The saturation field of the Hubbard model on the hexagonal close-packed lattice

Spin-½ electrons move on an infinite three-dimensional lattice with sites A and B in each cell. Each cell's bonds, with the far end's cell offset in brackets, are of two types:
  α: A–B, B–A(1,0,0), B–A(0,1,0), B–A(0,0,1), B–A(1,0,1), B–A(0,1,1)
  β: A–A(1,0,0), B–B(1,0,0), A–A(0,1,0), B–B(0,1,0), A–A(1,−1,0), B–B(1,−1,0)
Each site has twelve bonds.

  H = −Σ_bonds t T_ij + Σ_sites U d_i,

with T_ij = Σ_σ (c†_iσ c_jσ + h.c.), n_i = n_i↑ + n_i↓ and d_i = n_i↑ n_i↓. Here t = 1 and U = 4. There is n = 1 electron per site. A field adds −ω times the total Sᶻ. What is the least ω = ω_c at which the state with all spins up is a ground state?

Bounds are rounded outwards (lower ones down, upper ones up), and Lanczos's values of Δ up; a tiny safety margin can shift even round values. Percentages come from the printed bounds.

A lower bound on ω_c. The polarized state cannot hop, and is an eigenstate of H with energy 0 per site. If one flipped spin changes H by Δ, a dilute gas of them wins for ω < −Δ. Apply S⁻_A − S⁻_B, summed over the cells R with phase exp(ik·R) at k = (0, π, 0). Lanczos's recursion from this state has the diagonal elements 0, 4, 4, 4, 4 and squared couplings 32, 79, 4499/79, ≈69.703. Numbers marked ≈ are rounded from exact fractions, which the later steps use. Two vectors give Δ = 2 − √(4 + 32) ≤ −4.0000, and further ones −7.3337, −8.9019 and −9.8707.
A larger basis has every configuration, up to translation, that H reaches in a few steps from a flip within one site. With 114 of them, the lowest Δ is about −5.776 at k = (0, 0, 0), −5.105 at (0, 0, π/2), −3.251 at (0, 0, π), −8.625 at (0, π, 0), −8.245 at (0, π, π/2), −7.269 at (0, π, π) and −7.444 at (2π/3, 2π/3, 2π/3). At k = (0, π, 0) the proved bounds are:
steps | configurations | ω_c is at least
1 | 26 | 5.4598
2 | 114 | 8.6249
3 | 306 | 10.0146
4 | 646 | 10.7118
The flip can also fall apart. A hole at k = (0, π, 0) changes H by at most −4.0000, and a distant down electron at k = (0, 0, 0) by at most −8.0000, so ω_c ≥ 12, which is better.

An upper bound. Spread the terms of one cell of H − ωSᶻ − μ Σ n_i over equivalent places in a cluster operator h, or in several (I, II, …). The whole is then a positive sum of symmetric copies of these, so if all spins up is lowest in each, it is an exact ground state. The table has the least ω for which this was proved, with each type of term's total shared equally and with the shares optimized. In equal sharing, each of several clusters counts once for every symmetric copy that it has per cell. All sites are equivalent. Sites are named by position, so B100 is site B of cell (1,0,0).
row | sites | bonds | equal weights | optimized | excess over 12 | seconds
(a) | A000 B000; A000 A010 | 1α; 1β | 22.084 | 22.084 | 84% | <0.1
(b) | A000 B000 A010 | 2α 1β | 19.000 | 16.226 | 35% | <0.1
(c) | A000 B000 A010 A100 | 3α 3β | 13.172 | 13.172 | 9.8% | <0.1
(d) | B000 A001 B001 A011 A101 | 6α 3β | 15.150 | 12.959 | 8.0% | 0.2
(e) | B000 A010 B010 A100 B100 A110 | 6α 6β | 14.794 | 14.794 | 23% | 0.5
(f) | A011 B100 A101 B101 A111 A201 | 6α 5β | 16.025 | 12.910 | 7.6% | 0.7
(g) | A000 B000 A010 B010 A100 B100 A110 | 7α 8β | 14.637 | 13.003 | 8.4% | 3
(h) | A021 B110 A111 B111 A121 A201 A211 | 6α 7β | 17.482 | 12.888 | 7.4% | 3

Row (a), with sites numbered from 1 as listed, has bonds α 12 in I and β 12 in II. At ω = 22.09 and μ = 0.966, take
  h on I = −6 T_12 + 4(d_1 + d_2)/2 − 0.966(n_1 + n_2)/2 − 22.09(Sᶻ_1 + Sᶻ_2)/2.
  h on II = −6 T_12 + 4(d_1 + d_2)/2 − 0.966(n_1 + n_2)/2 − 22.09(Sᶻ_1 + Sᶻ_2)/2.
All spins up has −12.011 and −12.011. With Sᶻ lower by ½, 1, 3/2, … the lowest levels exceed that by about 0.006, 0.003, 11.05, 22.09 on I; 0.006, 0.003, 11.05, 22.09 on II. So ω_c ≤ 22.09. The table's 22.084 has a separate certificate, not shown, with less rounded coefficients.

Row (b) has bonds α 12 23, β 13. At ω = 16.23 and μ = −0.006, take
  h = −6(T_12 + T_23)/2 − 6 T_13 + 7.706(d_1 + d_3)/2 + 0.294 d_2 − 1.675(n_1 + n_3)/2 + 1.687 n_2 − 25.924(Sᶻ_1 + Sᶻ_3)/2 − 6.536 Sᶻ_2.
All spins up has −16.218. The levels exceed that by about 0.04, 0.003, 0.009, 7.75, 20.82, 32.46. So ω_c ≤ 16.23. The table's 16.226 has a separate certificate.

Row (d) has bonds α 12 14 15 23 34 35, β 24 25 45. At ω = 12.96 and μ = −1.59, take
  h = −6(T_12 + T_14 + T_15 + T_23 + T_34 + T_35)/6 − 6(T_24 + T_25 + T_45)/3 + 1.605(d_1 + d_3)/2 + 6.395(d_2 + d_4 + d_5)/3 + 0.868(n_1 + n_3)/2 + 2.312(n_2 + n_4 + n_5)/3 − 6.436(Sᶻ_1 + Sᶻ_3)/2 − 19.484(Sᶻ_2 + Sᶻ_4 + Sᶻ_5)/3.
All spins up has −9.78. The levels exceed that by about 0.02, 0.0004, 0.02, 0.06, 1.11, 3.21, 7.11, 13.70, 19.90, 25.92. So ω_c ≤ 12.96. The table's 12.959 has a separate certificate.

Row (f) has bonds α 23 25 26 34 45 46, β 13 15 35 36 56. At ω = 12.92 and μ = −1.583, take
  h = −4.002(T_23 + T_25 + T_34 + T_45)/4 − 1.998(T_26 + T_46)/2 − 0.155(T_13 + T_15)/2 − 1.991 T_35 − 3.854(T_36 + T_56)/2 + 0.057 d_1 + 1.652(d_2 + d_4)/2 + 4.241(d_3 + d_5)/2 + 2.05 d_6 − 0.037 n_1 + 0.861(n_2 + n_4)/2 + 1.561(n_3 + n_5)/2 + 0.781 n_6 − 0.128 Sᶻ_1 − 6.534(Sᶻ_2 + Sᶻ_4)/2 − 12.89(Sᶻ_3 + Sᶻ_5)/2 − 6.288 Sᶻ_6.
All spins up has −9.754. The levels exceed that by about 0.002, 0.003, 0.005, 0.02, 0.08, 0.22, 1.29, 3.41, 7.34, 13.75, 19.85, 25.84. So ω_c ≤ 12.92. The table's 12.910 has a separate certificate.

Row (h) is best, and equal weights reach only 13.172. Result: 12 ≤ ω_c ≤ 12.888. So no larger complex can lie more than 0.888 per flip below the best of the trial states. The upper bound comes from row (h), by a separate certificate that is not shown.